Extinction rate of a population with one-way infection, pair reproduction and death by isolation

Each site of an infinite chain is empty (0) or holds a particle (1). Strings of adjacent sites change as follows:
1 → 0 at rate 1
10 → 11 at rate 0.5
110 → 111 and 011 → 111 at rate 0.5 each
010 → 000 at rate 0.5
Bound the gap α above the empty state: the supremum of the rates at which the mean particle number decays exponentially from every finite start.

Bounds are rounded outwards (lower ones down, upper ones up). Percentages come from the printed bounds.

Let [w] count the occurrences of a pattern w, with * for any site, and let a prime denote the expected rate of change. Empty sites can be eliminated, as in [10] = [1] − [11]. Then
[1]′ = −[1] + 1.5[11] − 1.5[111]
[11]′ = 0.5[1] − 1.5[11] + 0.5[1*1] − 1.5[111] + 0.5[1*11] + 0.5[11*1] − [1111]
[1*1]′ = 1.5[11] − 3[1*1] − 0.5[111] + 0.5[1**1] + 0.5[1*11] − [1111] + 0.5[1**11] − 0.5[1*111] + 0.5[11**1] − 0.5[111*1]
[111]′ = 1.5[11] + 0.5[1*1] − 5[111] + [1*11] + 0.5[11*1] − 1.5[1111] + [11*11] − [11111]

Lower bounds. These equations need not close. It is enough to find a combination F, at least a multiple of the particle number, with F′ ≤ −γF in every finite configuration; then α ≥ γ.
- F = [1] has F′ = −[1] + 1.5[11] − 1.5[111]. On the configurations 1, 11, 101, 111, 1001, 1011, 1101, 1111, −F′/F is 1.00, 0.25, 1.00, 0.50, 1.00, 0.50, 0.50, 0.63. In general −F′ − 0.25F = 0.75[010] + 0.75[111] ≥ 0, so α ≥ 0.25.
- F = 50[1] + 37[11] + 2[1*1] − 31[111] = 50[1] + 8[11] + 29[011] + 2[101] has F′ = −31.5[1] − 24[11] − 3[1*1] + 23.5[111] + [1**1] − 11.5[1*11] + 3[11*1] + 7.5[1111] + [1**11] − [1*111] + [11**1] − 31[11*11] − [111*1] + 31[11111]. On the configurations 1, 11, 101, 111, 1001, 1011, 1101, 1111, −F′/F is 0.63, 0.64, 0.65, 0.63, 0.62, 0.70, 0.62, 0.62. In general −F′ − 0.6F = 0.2[1] + 0.3[01] + 0.9[011] + [0001] + 14.3[1011] + 0.2[1100] + [00011] + 2.8[01010] + [11000] + 26.2[11011] ≥ 0, so α ≥ 0.6.

Upper bounds. Ending the process once its particles span more than 3 sites only speeds the decay. The shapes 1, 11, 101, 111 then have the generator G = [[−2,0.5,0,0], [2,−3.5,0,1.5], [3,0,−4,0.5], [0,2,1,−4.5]]. The vector f = (15, 26, 19, 21) has −Gf = (17, 29.5, 20.5, 23.5) ≤ 1.14f, so α ≤ 1.14. Widths 2, 4, 6, 9, 12 with f optimized give 1.50, 0.910, 0.717, 0.649, 0.6382 (the last in 4 s).

An F with F′ ≥ −γF likewise gives α ≤ γ. Linear programs over the patterns up to each length, verified in integers, give:
length | α ≥ | α ≤ | seconds
1 | 0.250 | 1.00 | 0.2
2 | 0.250 | 1.00 | 0.2
3 | 0.609 | 0.731 | 0.2
4 | 0.6281 | 0.683 | 0.2
5 | 0.6357 | 0.656 | 0.3
6 | 0.6361 | 0.6453 | 0.7
8 | 0.6363 | 0.6384 | 11

So 0.6363 ≤ α ≤ 0.6382, a width of 0.30% of the upper bound. Counts of single sites reach 39% of the upper bound.